A bulk donor with Rashba coupling, in an in-plane Zeeman field

In effective atomic units, H = ½p² + 0.2(σ_xp_y − σ_yp_x) − ½σ_x − 1/r, with Pauli matrices σ. Enclose E, the lowest level with odd parity under x → −x combined with σ_x and odd parity in z, in the 3D continuum.

Bounds are rounded outwards (lower ones down, upper ones up). Gaps and percentages come from the printed numbers.

Without the attraction, H₀ has the lowest band ½p² − √((0.2p_y − 0.5)² + (0.2p_x)²). At its minimum the spin lies along the field, and the energy is E₀ = −0.2²/2 − 0.5 = −0.52. Below, a label (m, spin) stands for its normalized projection on the mirror sector.

Absorbing the coupling into a matrix gauge field costs at most (0.04 + 0.04)/2, so the diamagnetic inequality in z > 0 gives E ≥ −0.125 − 0.04 − 0.5 = −0.665. Giving 0.355p² to the attraction puts its lowest level in this sector, n = 2, at −0.125/0.71. Then the band of H₀ − 0.355p² starts at −0.2²/0.58 − 0.5 = −33/58. Together, E ≥ −0.74503. From above, the trial function r e^(−λr) with nℓ, m, spin = 2p, 0, ↑ has ⟨H⟩ = 0.5λ² − 0.5λ + 0.5, and λ = 0.5 gives E ≤ 0.375.

To prove E ≥ ε, show that H − ε has no negative eigenvalue. For a share t of the kinetic energy, write H − ε = [t(p² + λ²)/2 − 1/r] + W. The bracket is diagonal in the Sturmians, which are Coulomb functions with the common exponent λ and ⟨1/r⟩ = 1. Its entries are tλn − 1, with n = radial nodes + ℓ + 1, so only the first few are negative. If W ≥ 0, then W ≥ WP(PWP)⁻¹PW for any projector P (Aronszajn), and with P on a few Sturmians that leaves a finite matrix. For one function φ, with w = ⟨s, Wφ⟩ on each Sturmian s, the determinant changes sign, so that one negative eigenvalue is lifted, if ⟨φ, Wφ⟩ + Σw²/(tλn − 1) < 0. Sturmians left out of a table have w = 0.

Take t = 0.59, λ = 0.6 and ε = −0.656. Then the band of H₀ − 0.295p² starts at −0.2²/0.82 − 0.5 = −45/82. That is at least ε + tλ²/2 = −0.5498, so W ≥ 0. For the single Sturmian φ with nℓ, m, spin = 2p, 0, ↑,
  Wφ = [0.492/r + 0.476 + 0.2(σ_xp_y − σ_yp_x) − ½σ_x]φ.
The table has each operator's element between s and φ at λ = 1. By scaling, w is their sum with the weights 0.476/0.6 ≈ 0.79333, 0.2 and −0.5/0.6 ≈ −0.83333, plus 0.492 for s = φ.
s (nℓ, m, spin) | overlap | σ_xp_y − σ_yp_x | σ_x | w | tλn − 1 | w²/(tλn − 1)
2p, 0, ↑ | 2 | 0 | −2 | 3.7453 | −0.292 | −48.039
3p, 0, ↑ | −1 | 0 | 1 | −1.6267 | 0.062 | 42.680
3d, 1, ↓ | 0 | −√2 | 0 | −0.28284 | 0.062 | 1.2903
The last column and ⟨φ, Wφ⟩ = 3.7453 add up to −0.32 < 0. That lifts the bracket's only negative entry, so E ≥ −0.656.

Now P takes all Sturmians with n ≤ N. The upper bound is Rayleigh–Ritz's in the same shells, with its own λ, and both are checked in interval arithmetic.
N | functions | λ | t | lower | upper | gap/binding | seconds, given λ
2 | 1 | 0.55 | 0.65 | −0.66 | 0.38 | 18 | 0.009
3 | 4 | 0.5 | 0.55 | −0.619 | −0.556 | 1.1 | 0.009
4 | 10 | 0.5 | 0.46 | −0.595 | −0.5717 | 0.41 | 0.01
6 | 35 | 0.4 | 0.489 | −0.57829 | −0.57713 | 0.020 | 0.02
8 | 84 | 0.4 | 0.48 | −0.577436 | −0.5774127 | 4.1e-4 | 0.02
11 | 220 | 0.4 | 0.48 | −0.577421094 | −0.577421031 | 1.1e-6 | 0.09
15 | 560 | 0.5 | 0.36 | −0.577421053161 | −0.577421053113 | 8.4e-10 | 0.4
The binding energy obeys 0.057421053113 ≤ E₀ − E ≤ 0.057421053161, and relative gaps use its lower end. The earlier lower bounds fall short of the best upper one by 153% (diamagnetic inequality), 292% (shared kinetic energy) and 137% (one-function projection).

Perturbation theory from −1/8 adds 0.5 at first order, and −0.04 (ℓ = 2) at second order. Its total, 0.335, is above the best upper bound by 1590% of the binding energy.

Keeping only the lowest angular momenta, at N = 8 and the same λ, with t searched afresh:
max ℓ | its weight in ψ at N = 15 (uncertified) | lower | upper
1 | 7.3e-4 | −0.70 | 0.38
2 | 0.5512 | −0.622 | −0.556
3 | 0.3231 | −0.594 | −0.5719
4 | 0.0988 | −0.5817 | −0.5761
5 | 0.0216 | −0.57809 | −0.57715

The best Ritz function's moments (uncertified), with the first trial's in brackets, are ⟨1/r⟩ ≈ 0.115 (0.250), ⟨r⟩ ≈ 10.2 (5.00), ⟨σ_xp_y − σ_yp_x⟩ ≈ −0.218 (0) and ⟨σ_x⟩ ≈ 0.996 (−1.00).

Other levels, bounded the same way:
sector | level | lower | upper | level − E ≥ | ≤
even mirror parity, even in z | 1 | −1.027040 | −1.027039 | −0.449619 | −0.449617
odd mirror parity, even in z | 1 | −0.652333 | −0.652331 | −0.074912 | −0.074909
even mirror parity, odd in z | 1 | −0.646694 | −0.646693 | −0.069273 | −0.069271

The sector's lowest level of H + gσ_x is concave in g, and its slope is the mean ⟨σ_x⟩. So the chords between lower bounds at ±g and E ≤ −0.577421053113 enclose that mean.
g | lower at g | lower at −g | mean ≥ | ≤
0.1 | −0.477877695681 | −0.677114817663 | 0.9954 | 0.9970
0.01 | −0.567458446885 | −0.587385105065 | 0.99626 | 0.99641
0.002 | −0.575428413501 | −0.579413750625 | 0.996319 | 0.996349